Casimir bounds for a Heisenberg magnet on two fused hexagons

Site i has spin sᵢ and spin vector Sᵢ (ħ = 1). Enclose the lowest eigenvalue E₀ of
  H = 2S₁·S₂ + S₁·S₆ + 2S₁·S₁₀ + S₂·S₃ + 4S₃·S₄ + 2S₄·S₅ + 2S₅·S₆ + 2S₆·S₇ + 2S₇·S₈ + 4S₈·S₉ + S₉·S₁₀, with all spins 1/2

Bounds are rounded outwards (lower ones down, upper ones up). Percentages come from the rounded numbers as printed.

Giving each term its own lowest eigenvalue, E₀ ≥ −69/4. Larger blocks can do better, and the addition of angular momenta solves some of them.

If the spins of two groups of sites add up to p ≥ q, the scalar product of their spin vectors is at least −q(p + 1). Allowing stars (a site with some of its neighbours), write H as the sum of the left sides in
  S₃·S₄ ≥ −(1/2)·(3/2) = −3/4
  S₈·S₉ ≥ −3/4
  2S₁·(S₂ + S₁₀) ≥ −2·(1/2)·2 = −2
  S₃·(S₂ + S₄) ≥ −(1/2)·2 = −1
  2S₄·(S₃ + S₅) ≥ −2
  S₆·(S₅ + S₇) ≥ −1
  S₆·(S₁ + S₅ + S₇) ≥ −(1/2)·(5/2) = −5/4
  2S₈·(S₇ + S₉) ≥ −2
  S₉·(S₈ + S₁₀) ≥ −1
The shared terms add up: 1 + 1 + 2 = 4 for S₃·S₄; 1 + 2 + 1 = 4 for S₈·S₉; 1 + 1 = 2 for S₅·S₆, S₆·S₇. So E₀ ≥ −47/4 = −11.75.

For an upper bound, take 3a + 3b + 2c + 2d, where a = (1,2)(3,4)(5,10)(6,7)(8,9), b = (1,10)(2,7)(3,4)(5,6)(8,9), c = (1,2)(3,4)(5,6)(7,8)(9,10), d = (1,10)(2,3)(4,5)(6,7)(8,9) are products of singlets (↑↓ − ↓↑)/√2. Between two of them, Sᵢ·Sⱼ is −3/4 or 3/4 times the overlap if their bonds link i to j in an odd or even number of steps, and otherwise 0. So
  ⟨a|H|a⟩ = (3/4)(−2 − 4 − 2 − 4) = −9
  ⟨a|b⟩ = 1/4, ⟨a|H|b⟩ = (3/16)(−2 − 1 − 2 − 4 − 2 − 2 − 4) = −51/16
  ⟨a|c⟩ = 1/4, ⟨a|H|c⟩ = (3/16)(−2 − 4 − 2 − 2 − 2 − 4 − 1) = −51/16
  ⟨a|d⟩ = 1/4, ⟨a|H|d⟩ = (3/16)(−2 − 2 − 1 − 4 − 2 − 2 − 4) = −51/16
  ⟨b|H|b⟩ = (3/4)(−2 − 4 − 2 − 4) = −9
  ⟨b|c⟩ = 1/4, ⟨b|H|c⟩ = (3/16)(−2 − 2 − 4 − 2 − 2 − 4 − 1) = −51/16
  ⟨b|d⟩ = 1/4, ⟨b|H|d⟩ = (3/16)(−2 − 1 − 4 − 2 − 2 − 2 − 4) = −51/16
  ⟨c|H|c⟩ = (3/4)(−2 − 4 − 2 − 2 − 1) = −33/4
  ⟨c|d⟩ = 1/16, ⟨c|H|d⟩ = (3/64)(−2 − 1 − 2 − 1 − 4 − 2 − 2 − 2 − 2 − 4 − 1) = −69/64
  ⟨d|H|d⟩ = (3/4)(−2 − 1 − 2 − 2 − 4) = −33/4
and ⟨H⟩ = [9·(−9) + 18·(−51/16) + 12·(−51/16) + 12·(−51/16) + 9·(−9) + 12·(−51/16) + 12·(−51/16) + 4·(−33/4) + 8·(−69/64) + 4·(−33/4)]/[9 + 18·(1/4) + 12·(1/4) + 12·(1/4) + 9 + 12·(1/4) + 12·(1/4) + 4 + 8·(1/16) + 4] = −447/43 ≤ −10.3953.

Hence −11.75 ≤ E₀ ≤ −10.3953, a gap of 13% of the trial energy's depth below the spectrum's mean (at 0). Numerically (uncertified) E₀ ≈ −10.8070, so the lower bound has 70% of the slack.